P–D stretches of the phosphonium ion, deuterated, with 2 quanta

In the phosphonium ion (SMILES [PH4+]), take 4 P–D bonds that share their P atom (with D in place of H), and no other motion. With Δrᵢ a bond's extension and Morse parameters a = 1.6 Å⁻¹, let xᵢ = aᵢΔrᵢ ∈ ℝ, pᵢ = −i∂/∂xᵢ and yᵢ = 1 − exp(−xᵢ). Masses, angles and B3LYP/def2-SVP force constants, rounded, give in cm⁻¹

H = 22.8(p₁² + p₂² + p₃² + p₄²) − 0.93(p₁p₂ + p₁p₃ + p₁p₄ + p₂p₃ + p₂p₄ + p₃p₄) + 36300(y₁² + y₂² + y₃² + y₄²) − 80(y₁y₂ + y₁y₃ + y₁y₄ + y₂y₃ + y₂y₄ + y₃y₄).

With eigenvalues E₀ ≤ E₁ ≤ … counted by multiplicity, enclose the cluster E₅ to E₁₄, in which the bonds share 2 quanta. All claims are about this model, not about experiment.

Bounds, including derived ones and the highest Ritz value, are rounded outwards (lower ones down, upper ones up), and the fraction paid for each cross term is rounded up. Percentages come from the printed numbers.

Uncoupled, the Morse levels are 1819.494(v + ½) − 22.8(v + ½)². In products of those states the cluster's diagonal energies are 7118.2 for |2000⟩, |0200⟩, |0020⟩, |0002⟩; 7163.7 for |1100⟩, |1010⟩, |1001⟩, |0110⟩, |0101⟩, |0011⟩. Moving one quantum gives elements such as ⟨2000|H|1100⟩ = −26.1 and ⟨1100|H|1010⟩ = −18.8; for harmonic bonds 1 and 2 with a single quantum it would be −0.465·39.90 − 40/39.90 = −19.6, where 39.90 is √(36300/22.8). The eigenvalues of this block are the usual local-mode estimate, and are not bounds.

To count levels, pay for each cross term out of its two squares (2|ab| ≤ a² + b²). That leaves 0.937 of the pᵢ² terms and 0.994 of the yᵢ² terms, so H is at least a sum of Morse oscillators with levels 1755.956(v + ½) − 21.3636(v + ½)². It gives E₅ ≥ 6874.2, which is 161 too low. But it has just 15 states with at most 2 quanta, and the lowest of the others, |0003⟩, proves E₁₅ ≥ 8502.

That is 1301 above the highest Ritz value in those 15 products, 7201.35, so Temple's inequality, with that Ritz vector's variance, gives E₁₄ ≥ 7199.55. For the other levels it would divide by spacings inside the cluster. Lehmann's method needs only the outer gap: if (H − λ)(H − 8502) is negative on a j-dimensional space, then E_(15−j) > λ. The table gives the distance between Lehmann's and Ritz's bounds before rounding (but with their floating-point margins), for three levels and for the widest in the cluster, which is also given relative to the cluster's spread of 166.

quanta in the basis | functions | E₀ | E₅ | E₁₄ | widest | widest/spread | time
≤ 2 | 15 | 0.019 | 5.6 | 1.8 | 5.6 | 3.4% | 100 ms
≤ 4 | 70 | 6.8×10⁻⁵ | 0.39 | 0.12 | 0.39 | 0.23% | 300 ms
≤ 6 | 210 | 9.2×10⁻⁷ | 0.0017 | 0.00079 | 0.0017 | 0.0010% | 2.2 s

The best enclosures are 3615.60260 ≤ E₀ ≤ 3615.60261 and the following. The last column is the Ritz state's weight on products with all quanta in one bond, uncertified.

level | enclosure | block's eigenvalue | which is | weight
E₅ | [7035.0185, 7035.0203] | 7037.10 | too high | 0.39
E₆, E₇, E₈ | [7096.5593, 7096.5607] | 7097.91 | too high | 0.76
E₉ | [7167.3696, 7167.3708] | 7168.056 | too high | 0.61
E₁₀, E₁₁, E₁₂ | [7183.67777, 7183.67866] | 7184.410 | too high | 0.24
E₁₃, E₁₄ | [7200.67211, 7200.67291] | 7201.344 | too high | 0.00

The same calculation encloses the lower clusters. The lowest 4 levels of a cluster span [76.015, 76.016] with 1 quantum and [61.539, 61.543] with 2. So for these P–D bonds the span provably shrinks from 1 to 2 quanta.

Gaps and ratios use the printed bounds unless stated. Intermediate decimals and uncertified values are each rounded from full precision.